The transverse-field Ising model on a ring of 12 with third-neighbour bonds, at Γ = 2

With Pauli matrices on 12 sites, H = C − Γ Σ Xᵢ and C = Σ J ZᵢZⱼ over 24 bonds:
J = 2 on 6–9, 7–8, 9–12, 10–11
J = 1 on 1–2, 1–4, 1–12, 2–3, 2–5, 2–11, 3–4, 4–5, 4–7, 5–6
J = −1 on 1–10, 3–6, 3–12, 5–8, 6–7, 7–10, 8–9, 8–11, 9–10, 11–12
Bound the lowest energy E₀.

Bounds are rounded outwards (lower ones down, upper ones up), and the values g(b) are rounded down before they are summed. Errors come from the printed bounds.

C is least, −16, in 40 configurations, such as {1,2,4,5,8,9,10} down, which frustrates 1–2, 1–4, 2–5, 4–5, 7–10, 8–11. So −16 − 12×2 = −40 ≤ E₀ ≤ −24, the energy with every X = 1. Give each site half of its bonds' energy, of size at most ½Σ|J|. Xᵢ anticommutes with that, so E₀ ≥ −5×√(2² + 2²) − 6×√(2² + 2.5²) − √(2² + 3²) ≥ −36.958. That ignores frustration. Sharing out only 0.6C, and bounding the rest by C's minimum, E₀ ≥ −0.4×16 − 5×√(2² + 1.2²) − 6×√(2² + 1.5²) − √(2² + 1.8²) ≥ −35.753.

No off-diagonal element is positive, so E₀ ≥ min Hψ/ψ over configurations, for any ψ > 0 (Barta). Take ψ = r^(C/2) with r = 0.81. If flipping site i raises C by 2bᵢ, then Hψ/ψ = Σ g(bᵢ) with g(b) = −b/2 − 2×0.81ᵇ, which is at least −3.565 at b = 6, −3.198 at 5, −2.861 at 4, −2.563 at 3, −2.313 at 2, −2.12 at 1, −2 at 0, −1.97 at −1, −2.049 at −2, −2.264 at −3, −2.647 at −4, −3.236 at −5, −4.082 at −6. The worst configuration at each value of C:
C | configurations | down spins of the worst | Hψ/ψ
−16 | 40 | {1,2,4,5,8,9,10} | g(6) + 2g(5) + g(4) + 4g(3) + 4g(0) ≥ −31.074
−14 | 44 | {1,5,7,8,9,10} | g(6) + 2g(5) + 2g(4) + g(3) + g(2) + g(1) + 2g(0) + 2g(−1) ≥ −30.619
−12 | 62 | {1,2,4,5,7,9,10} | 3g(5) + 2g(4) + g(3) + 2g(1) + 2g(0) + 2g(−2) ≥ −30.217
−10 | 140 | {1,2,4,7,8,9,10} | g(6) + 2g(5) + g(4) + g(3) + g(2) + g(1) + 3g(0) + 2g(−3) ≥ −30.346
−8 | 172 | {2,4,7,10} | 2g(5) + 2g(4) + 2g(2) + 2g(1) + g(0) + g(−1) + g(−3) + g(−4) ≥ −29.865
−6 | 340 | {1,7,8,9,10} | g(6) + 2g(5) + g(4) + 2g(1) + 2g(0) + g(−1) + g(−2) + g(−3) + g(−4) ≥ −29.992
−4 | 418 | {1,2,3,7,10} | 2g(5) + 2g(3) + 2g(2) + 2g(0) + g(−1) + g(−2) + g(−4) + g(−5) ≥ −30.05
−2 | 500 | {1,3,5,7,8,10} | 3g(4) + g(3) + g(2) + g(1) + g(0) + 2g(−1) + 2g(−3) + g(−6) ≥ −30.129
0 | 664 | {1,2,4,7,8,9} | g(5) + 2g(4) + g(2) + g(1) + 2g(0) + g(−1) + g(−2) + g(−3) + 2g(−5) ≥ −30.108
2 | 500 | {2,4,7,8,10} | 2g(4) + g(3) + g(2) + g(1) + 2g(0) + g(−1) + 2g(−3) + g(−5) + g(−6) ≥ −30.534
4 | 418 | {2,4,7,8} | 2g(4) + 2g(2) + g(0) + 3g(−1) + g(−3) + g(−4) + 2g(−5) ≥ −29.641
6 | 340 | {1,3,7,8,10} | g(4) + g(3) + g(2) + g(1) + 2g(0) + 2g(−1) + g(−4) + 2g(−5) + g(−6) ≥ −30.998
8 | 172 | {1,3,7,8,10,11} | g(4) + 2g(2) + g(0) + 3g(−1) + 2g(−3) + g(−4) + g(−5) + g(−6) ≥ −29.89
10 | 140 | {2,3,4,7,8,10} | g(3) + g(2) + g(1) + 3g(0) + 2g(−3) + g(−4) + 2g(−5) + g(−6) ≥ −30.725
12 | 62 | {2,3,4,7,8} | 2g(2) + 2g(0) + 2g(−1) + g(−3) + 2g(−4) + 3g(−5) ≥ −29.832
14 | 44 | {3,7,8,10} | 2g(1) + 2g(0) + g(−1) + g(−2) + g(−3) + 2g(−4) + 2g(−5) + g(−6) ≥ −30.371
16 | 40 | {3,7,8,10,11} | 3g(0) + 2g(−1) + 2g(−3) + 2g(−4) + 2g(−5) + g(−6) ≥ −30.316
So Barta's bound is E₀ ≥ −31.074.

The eigenvector certifies −28.92129 ≤ E₀ ≤ −28.92128. It has mean X ≈ 0.79, and weight ≈ 0.23 on the 40 minima of C. Optimized Barta and Rayleigh bounds, with sizes counted after symmetry, and errors from that upper end relative to the 4.92128 that it gains below −24:
  log ψ ∝ C (1 parameter): −31.058 (43%) and −28.751 (3.5%)
  a weight per bond (12 parameters): −30.637 (35%) and −28.768 (3.1%)
  + ZᵢZⱼ at distance 2 (30 parameters, 0.2 s): −29.436 (10%) and −28.907 (0.29%)
  + all ZᵢZⱼ (36 parameters, 0.2 s): −29.339 (8.5%) and −28.910 (0.23%)
  + any function of each bᵢ (54 parameters, 0.5 s): −29.132 (4.3%) and −28.9175 (0.077%)
Minimizing ⟨H⟩ subject only to ⟨O†O⟩ ≥ 0 needs no enumeration. It gives −29.702 (16%; 115 moments) with O spanned by 1 and single Paulis, −29.702 (16%; 327 moments) with bond ZZ too and −28.989 (1.4%; 2599 moments, 6 s) with all bond strings.

The two simple lower bounds at other fields, each retuned, with wC shared out among the sites and the rest bounded by C's minimum:
Γ | w | anticommutation ≥ | r | Barta ≥ | E₀ ≤
0.25 | 0.1 | −18.52 | 0.551 | −17.23 | −16.75
1 | 0.3 | −25.88 | 0.718 | −22.27 | −20.65
3 | 0.9 | −45.63 | 0.8583 | −41.22 | −39.20
10 | 1 | −123.28 | 0.9516 | −121.72 | −120.90